Ground-state bootstrap of a double well coupled to a harmonic mode

On the whole of ℝ², with ħ = 1, H = ½(p_x² + p_y²) + V and
  V = 0.5(x² − 1)² + 0.5x + 2(y − x)².
Bound the ground energy E₀ on both sides.

Bounds, including derived ones, are rounded outwards (lower ones down, upper ones up). Widths and growth factors come from the printed numbers, and keep two significant digits.

Expanded, V = 0.5x⁴ + x² − 4xy + 2y² + 0.5x + 0.5. The partial derivatives of V are
  V_x = 2x³ + 2x − 4y + 0.5
  V_y = −4x + 4y
Stationarity, ⟨[H, O]⟩ = 0, gives
  O = xp_x: ⟨p_x²⟩ = 2⟨x⁴⟩ + 2⟨x²⟩ − 4⟨xy⟩ + 0.5⟨x⟩
  O = yp_y: ⟨p_y²⟩ = −4⟨xy⟩ + 4⟨y²⟩
  O = p_x: 2⟨x³⟩ + 2⟨x⟩ − 4⟨y⟩ + 0.5 = 0
  O = p_y: −4⟨x⟩ + 4⟨y⟩ = 0
So E₀ = ⟨ε⟩, with ε = 1.5x⁴ + 2x² − 8xy + 4y² + 0.75x + 0.5.

Every state has ⟨O†O⟩ ≥ 0, and the ground state also has ⟨O†[H, O]⟩ ≥ 0, as O cannot lower its energy. For O = ∂_x + W, with a polynomial W, these are ⟨P⟩ ≥ 0 and ⟨N⟩ ≥ 0, where
  P = xV_x + W² − W_x, N = ½V_xx − 2WV_x + 0.5|∇W|², and likewise in the other variables.

From below:
  O = ∂_x + 0.5 + 1.4x − 1.3y − 0.5x²: P₁ = 2.25x⁴ − 1.4x³ + 1.3x²y + 3.46x² − 7.64xy + 1.69y² + 2.9x − 1.3y − 1.15
  O = ∂_y + 0.4 − 1.4x + 1.5y − 0.4x²: P₂ = 0.16x⁴ + 1.12x³ − 1.2x²y + 1.64x² − 8.2xy + 6.25y² − 1.12x + 1.2y − 1.34
  ε − 0.5P₁ − 0.5P₂ = 0.295x⁴ + 0.14x³ − 0.05x²y − 0.55x² − 0.08xy + 0.03y² − 0.14x + 0.05y + 1.745
This equals 1.42 + vᵀGv, where the positive pivots of G's Gaussian elimination show that it is a sum of squares:
  v = (y, x², x, 1), G = [0.03, −0.025, −0.04, 0.025; −0.025, 0.295, 0.07, −0.305; −0.04, 0.07, 0.06, −0.07; 0.025, −0.305, −0.07, 0.325], pivots ≈ 0.030, 0.27, 0.0018, 0.0086
Hence E₀ ≥ 1.42.

Give weight 1 to x and weight 2 to y and each momentum. Both conditions, for all O up to a total weight, and stationarity, for products of two such O, form a semidefinite program in the moments. Its least and greatest ⟨H⟩ bound E₀, and its duals are checked exactly. The width between the bounds is relative to the zero-point energy, E₀ − min V ≈ 2.21.

constraints | free moments | lower | upper | width | seconds
⟨V⟩ with position moments only | 8 | −0.5281 | none | — | 0.008
weight 2, without ⟨O†[H, O]⟩ ≥ 0 | 6 | 1.45 | none | — | 0.01
weight 2 (6 operators) | 7 | 1.45 | 2.15 | 0.32 | 0.02
weight 3 (10 operators) | 15 | 1.662 | 1.778 | 0.052 | 0.03
weight 4 (20 operators) | 24 | 1.679209 | 1.67964 | 2.0×10⁻⁴ | 0.1
weight 5 (30 operators) | 42 | 1.6792523 | 1.6792579 | 2.5×10⁻⁶ | 0.4
weight 6 (50 operators) | 55 | 1.67925373 | 1.67925374 | 4.5×10⁻⁹ | 1

Trial states give E₀ ≤ 1.92 (Hartree product) and E₀ ≤ 1.67925374 (44 oscillator states a variable). The bootstrap's upper bound passes the first at weight 3.

With constraints left out at weight 4, each bound's distance from the opposite end of the best interval, [1.67925373, 1.67925374], grows by the factor in brackets:

restriction | lower | upper
no product of two momenta | 1.67851 (×17) | 1.6882 (×23)
⟨O†O⟩ only without momenta | 1.01 (×15000) | 1.86 (×470)
⟨O†[H, O]⟩ ≥ 0 only to weight 3, stationarity kept | 1.6702 (×200) | 1.774 (×250)
⟨O†O⟩ only to weight 3 | 1.67854 (×16) | 1.708 (×74)
no O of weight 4 acts on x | 1.665 (×320) | 1.747 (×180)

The same constraints bound other means. The further columns are uncertified.

mean of | certified at weight 4 | a loose optimum at weight 2, without ⟨O†[H, O]⟩ ≥ 0 | Hartree product state
x | [−0.6979, −0.6961] | −0.12 | −0.86
y | [−0.6979, −0.6961] | −0.12 | −0.86
x² | [0.82691, 0.82771] | 1.04 | 0.93
y² | [0.91365, 0.91461] | 1.07 | 0.99
xy | [0.69950, 0.70039] | 0.88 | 0.74
x⁴ | [1.3260, 1.3279] | 1.14 | 1.45
p_x² | [1.1598, 1.1609] | 0.79 | 1.35

The covariance of x and y is in [0.2124, 0.2159], so they are correlated. The variance of y is at least 0.426, so the dipole sum rule makes its polarizability at least 4 × 0.426² ≥ 0.725. The harmonic approximation min V + ½Σω, with min V ≈ −0.528 and ω ≈ 1.37, 3.39, gives 1.852, which is provably too high.